An electron in a layer with an electric field: hypervirial bounds

In effective atomic units, H = −½ d²/dz² + ½z acts in the 1D continuum region 0 < z < 2, with ψ = 0 on both walls. The electric force is 0.5, towards the left wall. Use moments of the density to locate E, the lowest level, and its force on the wall at z = R = 2, meaning −∂E/∂R at fixed potential.

Bounds, including intermediate ones, are rounded outwards (lower ones down, upper ones up), and the e at which the search starts is rounded down. Gaps come from the printed numbers.

With z = 2x and e = 8E, u = ψ obeys −u″ + Qu = eu, where Q = 8x. Let ∫u² dx = 1 and w = u′(1)². For g(0) = 0, the commutator with g∂ + ∂g gives ⟨Dg⟩ = g(1)w, where Dg = ½g‴ + 2(e − Q)g′ − Q′g. So
  g = x: w = 2e − 24⟨x⟩
  g = x²: w = 4e⟨x⟩ − 40⟨x²⟩
  g = x³: w = 6e⟨x²⟩ + 3 − 56⟨x³⟩
  g = x⁴: w = 8e⟨x³⟩ + 12⟨x⟩ − 72⟨x⁴⟩
  g = x⁵: w = 10e⟨x⁴⟩ + 30⟨x²⟩ − 88⟨x⁵⟩
  g = x⁶: w = 12e⟨x⁵⟩ + 60⟨x³⟩ − 104⟨x⁶⟩
  g = x⁷: w = 14e⟨x⁶⟩ + 105⟨x⁴⟩ − 120⟨x⁷⟩
If Dg > 0 inside and g(1) ≤ 0, the two sides have opposite signs, so no level has that e. Dg is linear in e, so checking two energies excludes all between. The windows below are placed knowing the levels, from local-energy bounds.

Since ½z ≥ 0, and the lowest level without it is at least 1.233, E ≥ 1.233. The search therefore starts at e = 9.

g = 6x − 24x² + 25x³ − 7x⁴ has g(1) = 0 and
  Dg = e(12 − 96x + 150x² − 56x³) + 75 − 228x + 960x² − 1400x³ + 504x⁴.
At e = 9 that is 183 − 1092x + 2310x² − 1904x³ + 504x⁴, which stays above 0.9 on 0 < x < 1, coming closest near x = 1.
At e = 10 that is 195 − 1188x + 2460x² − 1960x³ + 504x⁴, which stays above 0.41 on 0 < x < 1, coming closest near x = 0.43.
This excludes 9 ≤ e ≤ 10.

g = 4x − 12x² − 26x³ + 91x⁴ − 81x⁵ + 24x⁶ has g(1) = 0 and
  Dg = e(8 − 48x − 156x² + 728x³ − 810x⁴ + 288x⁵) − 78 + 996x − 1950x² + 2896x³ − 6552x⁴ + 7128x⁵ − 2496x⁶.
At e = 10 that is 2 + 516x − 3510x² + 10176x³ − 14652x⁴ + 10008x⁵ − 2496x⁶, which stays above 1.9 on 0 < x < 1, coming closest near x = 0.78.
At e = 12 that is 18 + 420x − 3822x² + 11632x³ − 16272x⁴ + 10584x⁵ − 2496x⁶, which stays above 0.24 on 0 < x < 1, coming closest near x = 0.43.
This excludes 10 ≤ e ≤ 12.

g = x − 19x² + 50x³ + 12x⁴ − 154x⁵ + 160x⁶ − 50x⁷ has g(1) = 0 and
  Dg = e(2 − 76x + 300x² + 96x³ − 1540x⁴ + 1920x⁵ − 700x⁶) + 150 + 120x − 3860x² + 6800x³ − 6114x⁴ + 13552x⁵ − 16640x⁶ + 6000x⁷.
At e = 21 that is 192 − 1476x + 2440x² + 8816x³ − 38454x⁴ + 53872x⁵ − 31340x⁶ + 6000x⁷, which stays above 0.25 on 0 < x < 1, coming closest near x = 0.60.
At e = 27 that is 204 − 1932x + 4240x² + 9392x³ − 47694x⁴ + 65392x⁵ − 35540x⁶ + 6000x⁷, which stays above 1.6 on 0 < x < 1, coming closest near x = 0.24.
This excludes 21 ≤ e ≤ 27.

Local-energy bounds show that the lowest level is the only one between e = 12 and 21, with the next Δ ≈ 29.7 higher. For each degree of g, linear programs extend chains of excluded windows inwards from those two values until the steps become small, each aimed part of the way to the known level and checked exactly. On what is left, any g with g(1) = 1 puts w between the extremes of Dg.
degree | new windows | e ≥ | e ≤ | gap/Δ | w ≥ | w ≤ | seconds
4 | 0 | 12.0 | 21.0 | 0.30 | 12 | 30 | 0.06
6 | 10 | 12.6 | 15.3 | 0.091 | 13.9 | 18.9 | 0.2
8 | 11 | 13.73 | 13.89 | 0.0054 | 15.89 | 16.17 | 0.3
10 | 11 | 13.7956 | 13.8035 | 2.7e-4 | 16.012 | 16.027 | 0.4
12 | 19 | 13.79915 | 13.79969 | 1.8e-5 | 16.01862 | 16.01960 | 0.7
The best of these give 1.724893 ≤ E ≤ 1.724962, and the force w/(2R³) = w/16 lies between 1.001163 and 1.001225.

The eigenfunction has e ≈ 13.80, ⟨x⟩ ≈ 0.4825 and ⟨x²⟩ ≈ 0.2653 (uncertified), so the first relation reads w ≈ 27.60 − 11.58 ≈ 16.0.